Anticommuting sets for a compass model on an infinite chain of linked squares

Each site has a spin ½ with Pauli matrices X, Y, Z, and a string is a product of these. H is the sum of h over all shifts of the site numbers by multiples of 4. Enclose the ground-state energy per cell, e₀, for
  (a) h = 2Z₁Z₂ + 2X₁X₃ + 2X₂X₄ + 2Z₃Z₄ + Y₄Y₅
  (b) h = −X₁X₂ − Z₁Z₃ + Z₂Z₄ + X₃X₄ − Y₄Y₅
  (c) h = −Z₁Z₂ − X₁X₃ − 2X₂X₄ − 2Z₃Z₄ − Y₄Y₅

Bounds are rounded outwards (lower ones down, upper ones up). Percentages come from the rounded numbers as printed.

(a) Giving each term its own lowest eigenvalue, e₀ ≥ −9. After averaging the state over shifts, a string and its shifts have the same mean. These terms anticommute:
  Z₁Z₂ with X₁X₃, X₂X₄
  X₁X₃ with Z₃Z₄
  X₂X₄ with Z₃Z₄, Y₄Y₅
  Z₃Z₄ with Y₄Y₅
  Y₄Y₅ with Z₅Z₆, X₅X₇
A sum Σ aP of mutually anticommuting strings squares to Σ a², so it is at least −√(Σ a²). Splitting the terms into such groups,
  2Z₁Z₂ + 2X₁X₃ ≥ −√(4 + 4) = −2√2
  2X₂X₄ + 2Z₃Z₄ + Y₄Y₅ ≥ −√(4 + 4 + 1) = −3
and e₀ ≥ −3 − 2√2 ≥ −5.8285.

Putting a = ⟨P⟩ gives Σ⟨P⟩² ≤ 1 on any such set. These inequalities can be added with weights, even where the sets overlap. The weighted sets
  1 × {X₂X₄, Z₃Z₄, Y₄Y₅}
  1 × {Y₄Y₅, Z₅Z₆, X₅X₇}
add up to ⟨Z₁Z₂⟩² + ⟨X₁X₃⟩² + ⟨X₂X₄⟩² + ⟨Z₃Z₄⟩² + 2⟨Y₄Y₅⟩² ≤ 2. By Cauchy–Schwarz, with each squared coupling divided by its coefficient in that sum,
  ⟨h⟩² ≤ 2·(4 + 4 + 4 + 4 + 1/2) = 33,
so e₀ ≥ −√33 ≥ −5.7446.

For an upper bound, take these blocks side by side (unnormalized, with Z = 1 on ↑), repeated every four sites:
  3|↑↑⟩ + 5|↑↓⟩ − 5|↓↑⟩ − 3|↓↓⟩ on sites 1 and 2, with ⟨X₁⟩ = −15/17, ⟨Y₁⟩ = 0, ⟨X₂⟩ = 15/17, ⟨Z₁Z₂⟩ = −8/17
  3|↑↑⟩ − 5|↑↓⟩ + 5|↓↑⟩ − 3|↓↓⟩ on sites 3 and 4, with ⟨X₃⟩ = 15/17, ⟨X₄⟩ = −15/17, ⟨Y₄⟩ = 0, ⟨Z₃Z₄⟩ = −8/17
A term's mean is the product of its parts' means in the blocks. This gives ⟨h⟩ = 2·(−8/17) + 2·(−15/17)·(15/17) + 2·(15/17)·(−15/17) + 2·(−8/17) = −1444/289 ≤ −4.9965.

Hence −5.7446 ≤ e₀ ≤ −4.9965, a gap of 15% of the trial energy's depth below the spectrum's mean (at 0). A ring of 12 sites gives −5.74456 (uncertified).

(b) Term by term, e₀ ≥ −5. These terms anticommute:
  X₁X₂ with Z₁Z₃, Z₂Z₄
  Z₁Z₃ with X₃X₄
  Z₂Z₄ with X₃X₄, Y₄Y₅
  X₃X₄ with Y₄Y₅
  Y₄Y₅ with X₅X₆, Z₅Z₇
Grouping the terms,
  −X₁X₂ − Z₁Z₃ ≥ −√(1 + 1) = −√2
  X₃X₄ + Z₂Z₄ − Y₄Y₅ ≥ −√(1 + 1 + 1) = −√3
and e₀ ≥ −√2 − √3 ≥ −3.1463.

The weighted sets
  1 × {Z₂Z₄, X₃X₄, Y₄Y₅}
  1 × {Y₄Y₅, X₅X₆, Z₅Z₇}
add up to ⟨X₁X₂⟩² + ⟨Z₁Z₃⟩² + ⟨Z₂Z₄⟩² + ⟨X₃X₄⟩² + 2⟨Y₄Y₅⟩² ≤ 2. By Cauchy–Schwarz,
  ⟨h⟩² ≤ 2·(1 + 1 + 1 + 1 + 1/2) = 9,
so e₀ ≥ −3.

For an upper bound, start from the uniform mixture with X₁X₂ = 1, X₃X₄ = −1, repeated every four sites. With c = cos θ and s = sin θ, U = exp(iθG/2) has U†PU = cP + i·sPG if P anticommutes with G. Apply U, with all its repeats, in turn for
  G = Y₄Z₅X₆, c₁ = 15/17, s₁ = −8/17
  G = Z₂X₃Y₄, c₂ = 15/17, s₂ = 8/17
  G = Y₁X₂Z₃, c₃ = 12/13, s₃ = 5/13
Only products of the fixed strings have nonzero means in the starting state, so ⟨X₁X₂⟩ = c₁c₂c₃ = 2700/3757, ⟨Z₁Z₃⟩ = c₁c₂s₃ = 1125/3757, ⟨Z₂Z₄⟩ = −c₁s₂c₃ = −1440/3757, ⟨X₃X₄⟩ = −c₁c₂c₃ = −2700/3757, ⟨Y₄Y₅⟩ = −s₁ = 8/17. This gives ⟨h⟩ = −2700/3757 − 1125/3757 − 1440/3757 − 2700/3757 − 8/17 = −9733/3757 ≤ −2.5906.

Hence −3 ≤ e₀ ≤ −2.5906, a gap of 16% of the trial energy's depth below the spectrum's mean (at 0). A ring of 12 sites gives −3.000.

(c) Term by term, e₀ ≥ −7. These terms anticommute:
  Z₁Z₂ with X₁X₃, X₂X₄
  X₁X₃ with Z₃Z₄
  X₂X₄ with Z₃Z₄, Y₄Y₅
  Z₃Z₄ with Y₄Y₅
  Y₄Y₅ with Z₅Z₆, X₅X₇
Grouping the terms,
  −Z₁Z₂ − X₁X₃ ≥ −√(1 + 1) = −√2
  −2X₂X₄ − 2Z₃Z₄ − Y₄Y₅ ≥ −√(4 + 4 + 1) = −3
and e₀ ≥ −3 − √2 ≥ −4.4143.

The weighted sets
  2 × {X₂X₄, Z₃Z₄, Y₄Y₅}
  1 × {Y₄Y₅, Z₅Z₆, X₅X₇}
add up to ⟨Z₁Z₂⟩² + ⟨X₁X₃⟩² + 2⟨X₂X₄⟩² + 2⟨Z₃Z₄⟩² + 3⟨Y₄Y₅⟩² ≤ 3. By Cauchy–Schwarz,
  ⟨h⟩² ≤ 3·(1 + 1 + 4/2 + 4/2 + 1/3) = 19,
so e₀ ≥ −√19 ≥ −4.3589.

For an upper bound, take these blocks side by side, repeated every four sites:
  5|↑↓⟩ + |↓↑⟩ on sites 1 and 3, with ⟨Y₁⟩ = 0, ⟨Z₁⟩ = 12/13, ⟨Z₃⟩ = −12/13, ⟨X₁X₃⟩ = 5/13
  3|↑↓⟩ + |↓↑⟩ on sites 2 and 4, with ⟨Z₂⟩ = 4/5, ⟨Y₄⟩ = 0, ⟨Z₄⟩ = −4/5, ⟨X₂X₄⟩ = 3/5
This gives ⟨h⟩ = −(12/13)·(4/5) − 5/13 − 2·(3/5) − 2·(−12/13)·(−4/5) = −19/5 = −3.8.

Hence −4.3589 ≤ e₀ ≤ −3.8, a gap of 15% of the trial energy's depth below the spectrum's mean (at 0). A ring of 12 sites gives −4.358899.